A moment bootstrap for the Kondo lattice model on the honeycomb lattice at n = 1

Spin-½ electrons move on an infinite two-dimensional lattice with sites A and B in each cell. Each site i also has a localized spin ½, labelled i′. Each cell's bonds, with the far end's cell offset in brackets, are A–B, B–A(1,0), B–A(0,1). Each site has three bonds.

  H = −Σ_bonds t T_ij + Σ_sites J_K S_i·S_i′,

with T_ij = Σ_σ (c†_iσ c_jσ + h.c.), q_i = n_i − 1 and S_i the spin at i. Here t = 1 and J_K = −8. There is n = 1 electron per site, and e is the ground-state energy per site. Which families of operators raise the lower bound on e most?

Bounds on e are rounded outwards (lower ones down, upper ones up). Gaps and percentages come from the rounded bounds.

For any operators O_a, the matrix ⟨O_a† O_b⟩ is positive semidefinite. The expectation values (moments) of a ground state averaged over the symmetries of H, particle–hole included, obey this. So the least energy of all symmetric moments that do, and that have the given density, is a lower bound, which a sum of squares certifies. Sites are named by position, so B10 is site B of cell (1,0). The equation of motion
  [c↑(A11), H] = −[c↑(B01) + c↑(B10) + c↑(B11)] − 4(S(A11′)·σ c(A11))↑
suggests which O to try, with σ the Pauli matrices.

Positive density matrices on single bonds, kept throughout, give e ≥ −3.8591. At that optimum the amplitudes g = ⟨c†_i↑ c_j↑⟩ around the unprimed orbital of a site have Σg² = 3 × 0.432² ≈ 0.560, above Pauli's limit ⟨n↑⟩(1 − ⟨n↑⟩) = 0.500 × 0.500 ≈ 0.250. Operators are taken from windows: those of radius 0 to 3, counted in bonds, around the site A00 hold 1, 4, 10 and 19 sites. Taking as O every c_i and c†_i in the largest window gives −3.3918. That optimum has Σg² = 3 × 0.267² ≈ 0.214. The orbital is empty, spin up, spin down or doubly occupied with probabilities 0.052, 0.448, 0.448 and 0.052, for which Cauchy–Schwarz allows 0.448(√0.052 + √0.052)² ≈ 0.093, so no state has these moments. Adding b_iσ = (2n_i,−σ − 1)c_iσ and S_i′ c_i gives −2.7767. With windows of radius 0, 1, 2 and 3 this bound is −3.8591, −2.8417, −2.7893 and −2.7767.

Upper bounds come from trial states. Uncorrelated sites, filled at random so as to minimize just the on-site terms, have energy −2. A Fermi sea among frozen local spins (hardly any net spin) gives e ≤ −2.6080. Separate strips holding 13/15 of the bonds, in matrix-product states of bond dimension 120, give e ≤ −2.5825. A gap is the distance from a lower bound to −2.6080, relative to the energy −2 + 2.6080 = 0.6080 gained over the uncorrelated sites.

Each round now tries every remaining family and keeps the best. One-site operators fill the window of radius 3, and the others that of radius 2, which has 9 bonds. Here a pair i, j is a bond; a triple i, j, k is any three connected sites; l is two bonds from i. Adjoints and all spin components are included, and an index may be primed. The 3-site ρ is the density matrix of the sites A00 B00 A01. A ground state also has ⟨[H, O]⟩ = 0, which is tried for number-conserving O of low degree whose equation needs no new moments. Each entry is the rise of the rounded lower bound, in percent of the distance 0.1687 from −2.7767 to the upper bound, and 0 stands for anything under 0.05.
family | new moments at first | round 1 | round 2 | round 3 | round 4 | round 5 | round 6
{n_i, n_i², S_i S_i′, S_i, c†_i c_j} | 147 | 0.3 | 0.1 | 0 | 0.1 | 0 | 0
{c_i c_i, c_i c_j} | 22 | 0.2 | 0.1 | 0 | 0.1 | 0.1 | 0
q_i c_j | 40 | 3.7 | 0.9 | 0.6 | 0.9 | 0.3 | kept
S_i c_j | 143 | 23.8 | kept | kept | kept | kept | kept
c†_i c_j c_j | 40 | 1.1 | 0.4 | 0.5 | 0.9 | kept | kept
S_i S_j | 172 | 0 | 2.0 | 1.5 | 0 | 0.1 | 0.1
{c†_i b_j, b†_i b_j} | 87 | 0 | 0 | 0 | 0 | 0.1 | 0
S_i b_j | 143 | 11.1 | 7.9 | kept | kept | kept | kept
c†_i c_j c_k | 216 | 0 | 0.9 | 0.5 | 0.2 | 0.1 | 0.3
q_i q_j c_k | 145 | 0 | 0 | 0 | 0 | 0.1 | 0.1
c_i c_l | 34 | 0 | 0 | 0 | 0 | 0 | 0
q_i c_l | 74 | 0 | 0.1 | 0.2 | 0.2 | 0.2 | 0.3
3-site ρ | 387 | 2.0 | 7.8 | 9.2 | kept | kept | kept
⟨[H, O]⟩ = 0 | 0 | 0 | 0.3 | 0.5 | 0.4 | 0.2 | 0.5
Once S_i c_j is in, the gain from 3-site ρ grows from 2.0% to 7.8%. Once S_i c_j is in, the gain from S_i S_j grows from 0% to 2.0%. Most of what q_i c_j offered in round 1 is also supplied by S_i c_j.

In the ladder each row adds to those above it. The last columns are some uncertified means at one optimum. Sums and limits use their unrounded values.
added | moments | largest matrix | seconds for this solve alone | lower bound | gap | S_i·S_i′ | T_ij | Σg² | its Cauchy–Schwarz limit
bonds only | 25 | 10 | <0.1 | −3.8591 | 206% | 0.158 | 1.729 | 0.560 | 0.223
c_i | 30 | 19 | <0.1 | −3.3918 | 129% | 0.224 | 1.068 | 0.214 | 0.093
{b_i, S_i′ c_i} | 64 | 57 | <0.1 | −2.7767 | 28% | 0.196 | 0.805 | 0.122 | 0.168
S_i c_j | 207 | 93 | 0.3 | −2.7366 | 21% | 0.192 | 0.799 | 0.120 | 0.175
S_i b_j | 437 | 129 | 1 | −2.7232 | 19% | 0.191 | 0.797 | 0.119 | 0.176
3-site ρ | 791 | 129 | 4 | −2.7077 | 16% | 0.191 | 0.786 | 0.116 | 0.176
c†_i c_j c_j | 870 | 147 | 5 | −2.7061 | 16% | 0.191 | 0.785 | 0.115 | 0.175
q_i c_j | 960 | 165 | 6 | −2.7056 | 16% | 0.191 | 0.784 | 0.115 | 0.175
⟨[H, O]⟩ = 0 | 960 | 165 | 6 | −2.7048 | 16% | 0.192 | 0.779 | 0.114 | 0.174
A spin with three neighbours has Σ_j S_i·S_j ≥ −1.25. In the row 'c_i', the unprimed orbital of a site holds a spin with probability 0.896, which allows −1.120, yet the sum is −1.386. The later rows respect this to 0.01 on that orbital.

From the bound −2.7048 after round 6, leaving out {b_i, S_i′ c_i} costs 0.1408; c_i costs 0.0979; S_i c_j costs 0.0328; 3-site ρ costs 0.0152; S_i b_j costs 0.0084; c†_i c_j c_j costs 0.0012; q_i c_j costs 0.0010; ⟨[H, O]⟩ = 0 costs 0.0008.

The gap 0.0968 of the best bound splits among the terms of H by the difference of their uncertified means:
term | coefficient per site | mean in the bound | in the best trial state | part of the gap
S_i·S_i′ | −8 | 0.192 | 0.197 | −0.040
T_ij | −1.5 | 0.779 | 0.688 | 0.137

Result: −2.7048 ≤ e ≤ −2.6080, a gap of 16%.